Resonant atoms and molecules on the edge-centred honeycomb lattice at filling 2

Each site of the infinite edge-centred honeycomb lattice (A sites at the corners of hexagons and B sites on their edges) holds any number of atoms a and molecules b, with n = n_a + 2n_b. An A site (2/5 of all) has 3 neighbours, and a B site has 2 neighbours.
H = −Σ_⟨ij⟩ K_ij + Σ u_i, with K_ij = a_i†a_j + ½b_i†b_j + h.c. and u = 6n(n − 1) + 12n_b − 3(b†a² + h.c.).
Bound e, the lowest energy per site at mean density ⟨n⟩ = 2.

Bounds and percentage ranges are rounded outwards (lower ends down, upper ends up). Gaps and other percentages come from the printed numbers.

Anderson's bound writes H as a sum of overlapping cluster Hamiltonians h, each at least its lowest level. A chemical potential handles the density: replacing u by v = u − 16n shifts e by −32. Each h conserves N = Σ n, so small N can be diagonalized (levels at or near the minimum are rounded down, to certified floors). For the tail of large N, h is bounded by a sum of one-site floors, since ±K_ij ≤ n_i + n_j, and b†a² + h.c. ≤ 4n_b + ¼n_a(n_a − 1) gives u ≥ −(21/4)n + (21/4)n².
A bond, from A to B, has h = −K₁₂ + (1/3)v₁ + ½v₂. For N = 0…6 the lowest levels are 0, −8.333, −14.149, −17.741, −19.4474, −18.659, −15.803. For whole n the floor is 1.75n² − (97/12)n ≥ 5n − 73/3 on A and 2.625n² − 11.625n ≥ 5n − 26.25 on B, so h ≥ 5N − 607/12, which is at least −15.5834 from N = 7 on. So e ≥ 32 + 1.2 × (−19.4474) ≥ 8.663.

For the star of bonds around an A site, let h be 0.92u − 13.23n at the centre, plus the mean of 1.08u − 14.655n − 2.46K over its 3 neighbours. For N = 0…11 the lowest levels are 0, −13.465, −19.708, −25.177, −30.037, −33.783, −35.855, −37.086, −37.4117, −36.025, −33.585, −30.171. For whole n the floor is 4.83n² − 20.52n ≥ 5n − 33.09 on the centre and 1.89n² − 7.595n ≥ 5n − 20.775 on each of 3 tips, so h ≥ 5N − 95.415, which is at least −35.415 from N = 12 on.
For the star of bonds around a B site, let h be 0.28u − 4.33n at the centre, plus the mean of (4/75)u − 0.58n − 0.36K over its 2 neighbours. For N = 0…10 the lowest levels are 0, −4.346, −5.782, −6.211, −6.537, −6.684, −6.7048, −6.564, −6.286, −5.855, −5.284. For whole n the floor is 1.47n² − 6.16n ≥ 0.5n − 7.44 on the centre and 0.14n² − 0.61n ≥ 0.5n − 2.2 on each of 2 tips, so h ≥ 0.5N − 11.84, which is at least −6.34 from N = 11 on.
The stars add up to H with u replaced by u − 14.1n, so e ≥ 28.2 + 0.4 × (−37.4117) + 0.6 × (−6.7048) ≥ 9.212.

Trial states bound e from above. The best Gutzwiller product of one-site states that was found has probabilities P(0), P(1), … ≈ 0.002, 0.154, 0.678, 0.160, 0.006, <0.001, … with |⟨a⟩| = 1.07 and |⟨b⟩| = 0.09 on A, and 0.001, 0.132, 0.744, 0.120, 0.003, <0.001, … with |⟨a⟩| = 0.97 and |⟨b⟩| = 0.07 on B. From its unrounded amplitudes, on-site energy 12.3722 and hopping −2.4938 give e ≤ 9.879. Products of clusters of 2 and 1 sites, holding 1/3 of the bonds, give 9.794. Those of 3 and 2 sites, holding 1/2 of the bonds, give 9.746.

In the table, a cluster's bonds first have equal weights within a class, each with its share of its ends. Then each u, n and bond gets its own weight. The chemical potential is optimized for every entry. Sectors up to the listed N (lower for a row's smaller clusters) are certified one by one, on symmetric states, which hold the lowest level by Perron–Frobenius. Gaps from the reweighted bounds to 9.746 are relative to T = 2.52, the size of the hopping energy in the cluster product.
clusters | sites | N ≤ | states in the largest sector | e ≥ (equal) | e ≥ (reweighted) | gap | seconds
bonds | 2 | 18 | 385 | 8.663 | 8.663 | 43% | 0.5
pairs of adjacent bonds | 3, 3 | 11 | 458 | 9.047 | 9.101 | 26% | 0.8
stars | 4, 3 | 14 | 2828 | 9.159 | 9.212 | 21% | 1

Once averaged over the lattice's symmetries, a state has the same ⟨n⟩, ⟨u⟩ and ⟨K⟩ throughout each class, and reweighting exploits that. The optimum of the equally weighted stars has these uncertified averages:
part | averages | its best share of the class's u or K
α: 1 A site of degree 3 | ⟨n⟩ = 2.02, ⟨u⟩ = 12.71 | 0.92
β: 3 B sites of degree 1 | ⟨n⟩ = 1.99, ⟨u⟩ = 11.59 | 0.72
3 bonds α–β | ⟨K⟩ = 2.32 | 0.82
γ: 1 B site of degree 2 | ⟨n⟩ = 1.99, ⟨u⟩ = 11.88 | 0.28
δ: 2 A sites of degree 1 | ⟨n⟩ = 2.01, ⟨u⟩ = 11.95 | 0.08
2 bonds γ–δ | ⟨K⟩ = 2.41 | 0.18
After reweighting, ⟨u⟩ = 12.38 on A sites, ⟨u⟩ = 11.77 on B sites and ⟨K⟩ = 2.33 on bonds. Leaving the weights of n, of u or of the bonds unoptimized gives 9.172, 9.161 or 9.204. With all weights free, also making equivalent sites agree on every P(n) up to n = 5 gives 9.215. Thus 9.215 ≤ e ≤ 9.746, and the Gutzwiller bound is too high by 5.2% to 27% of T.

With the hopping scaled by s, using reweighted stars:
s | e ≥ | Gutzwiller e ≤
1/4 | 10.575 | 10.652
1/2 | 10.312 | 10.652
3/4 | 9.846 | 10.416
5/4 | 8.462 | 9.197
3/2 | 7.631 | 8.427
2 | 5.810 | 6.719
As e is concave in s, the true hopping energy at s = 1 is at least (5.81 − 9.746)/1 = −3.936 and at most (9.746 − 10.312)/0.5 = −1.132.